A donor in a square quantum well in a strong magnetic field

A unit charge sits at the origin, and the electron is kept to 0 < z < 0.5 by hard walls, with no image forces. In effective atomic units the nonrelativistic electron has H = ½(p + A)² − 100 − 1/r, with A = 100(−y, x, 0), so B = 200, and the lowest Landau level is at 0. In the 3D continuum, enclose E, the lowest level with L_z = 0.

Bounds, including those on constants and percentages, are rounded outwards (lower ones down, upper ones up), as are the least and greatest depths. Gaps and percentages come from the printed numbers.

Since 1/r ≤ 1/z, one-dimensional hydrogen gives E ≥ −1/2. Binding is measured from the empty well's lowest level, 2π² ≈ 19.73921.

The Landau level n costs 200n. Let Vₙ(z) be the attraction's element between levels 0 and n. A unit charge at the origin has V₀ = 10·g, with ζ = 10·|z| and g = √π exp(ζ²) erfc ζ. That peaks at √(100π) ≤ 17.8, where (Vₙ/V₀)² = 1/4, 9/64 and 25/256 for n = 1, 2, 3, and falls as 1/|z| − 0.005/|z|³. On n ≥ 1, a computed matrix norm gives 1/r ≤ 1.61n√B, so the attraction and E use at most 1.61/√200 + 19.740/200 ≤ 0.22 of those levels' cost. Completing the square on them puts E between the lowest levels of the 1D wells V₀ and
  W = V₀ + Y/0.78,  Y = Σ Vₙχₙ over all n ≥ 1.
Freezing z gives χₙ = Vₙ/(200n), and Schur's test allows the smoothed χₙ = (200n + ½p_z²)⁻¹Vₙ, taken on the whole line. The table's Y is summed from unrounded Vₙ.
z | axial attraction | V₀ | V₁ | V₂ | frozen Y | smoothed Y
0 | ∞ | 17.7 | 8.86 | 6.6 | 0.69 | 0.35
0.025 | 40.0 | 13.7 | 5.18 | 3.2 | 0.18 | 0.14
0.05 | 20.0 | 10.9 | 3.18 | 1.7 | 0.060 | 0.064
0.1 | 10.0 | 7.58 | 1.37 | 0.50 | 0.010 | 0.014
0.2 | 5.00 | 4.53 | 0.370 | 0.072 | 7.0e-4 | 0.0011
0.5 | 2.00 | 1.96 | 0.0358 | 0.0018 | 6.4e-6 | 7.4e-6

The nodes of u″ = −q²u, q² = 2(depth + ε), count the levels below ε. Take ε = 15.19 with the frozen W's greatest depth in each step, and ε = 15.77 with V₀'s least. Start from u(0) = 0, and carry q and u′/u unrounded.
z | greatest | q | final u′/u | least | q | final u′/u
0 to 0.05 | 18.7 | 8.23 | 18.9 | 10.9 | 7.30 | 19.1
0.05 to 0.08 | 11.1 | 7.25 | 11.0 | 8.65 | 6.99 | 11.1
0.08 to 0.1 | 8.7 | 6.91 | 8.19 | 7.57 | 6.83 | 8.33
0.1 to 0.12 | 7.61 | 6.75 | 6.24 | 6.69 | 6.70 | 6.36
0.12 to 0.14 | 6.73 | 6.62 | 4.76 | 5.99 | 6.60 | 4.86
0.14 to 0.16 | 6.02 | 6.51 | 3.57 | 5.42 | 6.51 | 3.65
0.16 to 0.18 | 5.44 | 6.42 | 2.55 | 4.93 | 6.43 | 2.63
0.18 to 0.2 | 4.95 | 6.35 | 1.66 | 4.51 | 6.37 | 1.72
0.2 to 0.22 | 4.54 | 6.28 | 0.838 | 4.17 | 6.32 | 0.888
0.22 to 0.25 | 4.19 | 6.23 | −0.330 | 3.73 | 6.24 | −0.288
0.25 to 0.27 | 3.75 | 6.15 | −1.10 | 3.48 | 6.20 | −1.07
0.27 to 0.3 | 3.5 | 6.11 | −2.31 | 3.16 | 6.15 | −2.29
0.3 to 0.34 | 3.18 | 6.06 | −4.21 | 2.82 | 6.10 | −4.20
0.34 to 0.38 | 2.84 | 6.00 | −6.85 | 2.54 | 6.05 | −6.87
0.38 to 0.5 | 2.56 | 5.96 | −7570 | 1.96 | 5.95 | 9060 (after a node)
With 0 and 1 nodes, 15.19 ≤ E ≤ 15.77.

With fine steps, and χ₁ to χ_N smoothed and used in the trial f(z)(|0⟩ + Σχₙ|n⟩):
N | lower | upper | gap/binding | seconds
0 | 15.5043 | 15.5083 | 0.095% | 0.07
1 | 15.5036 | 15.5078 | 0.099% | 0.08
Relative gaps use the electron's binding energy at the best upper bound, 4.23141. The adiabatic approximation, which keeps V₀ alone, has its level between 15.5079 and 15.5083. So the fine steps account for a gap of at most 0.0095%, and that approximation misses between 0.0023% and 0.095% of the binding. The binding energy is overstated 4.8 times by 1/r ≤ 1/z.

The adiabatic state has ⟨V₀⟩ ≈ 4.27, ⟨z⟩ ≈ 0.25 and √⟨z²⟩ ≈ 0.262 (uncertified), and rms distance from the axis √(2/200) ≈ 0.100.

Varying B:
B | lower | upper
200 | 15.5036 | 15.5078
600 | 15.1395 | 15.1406
1400 | 14.96944 | 14.97003
3000 | 14.87569 | 14.87615
6000 | 14.82341 | 14.82384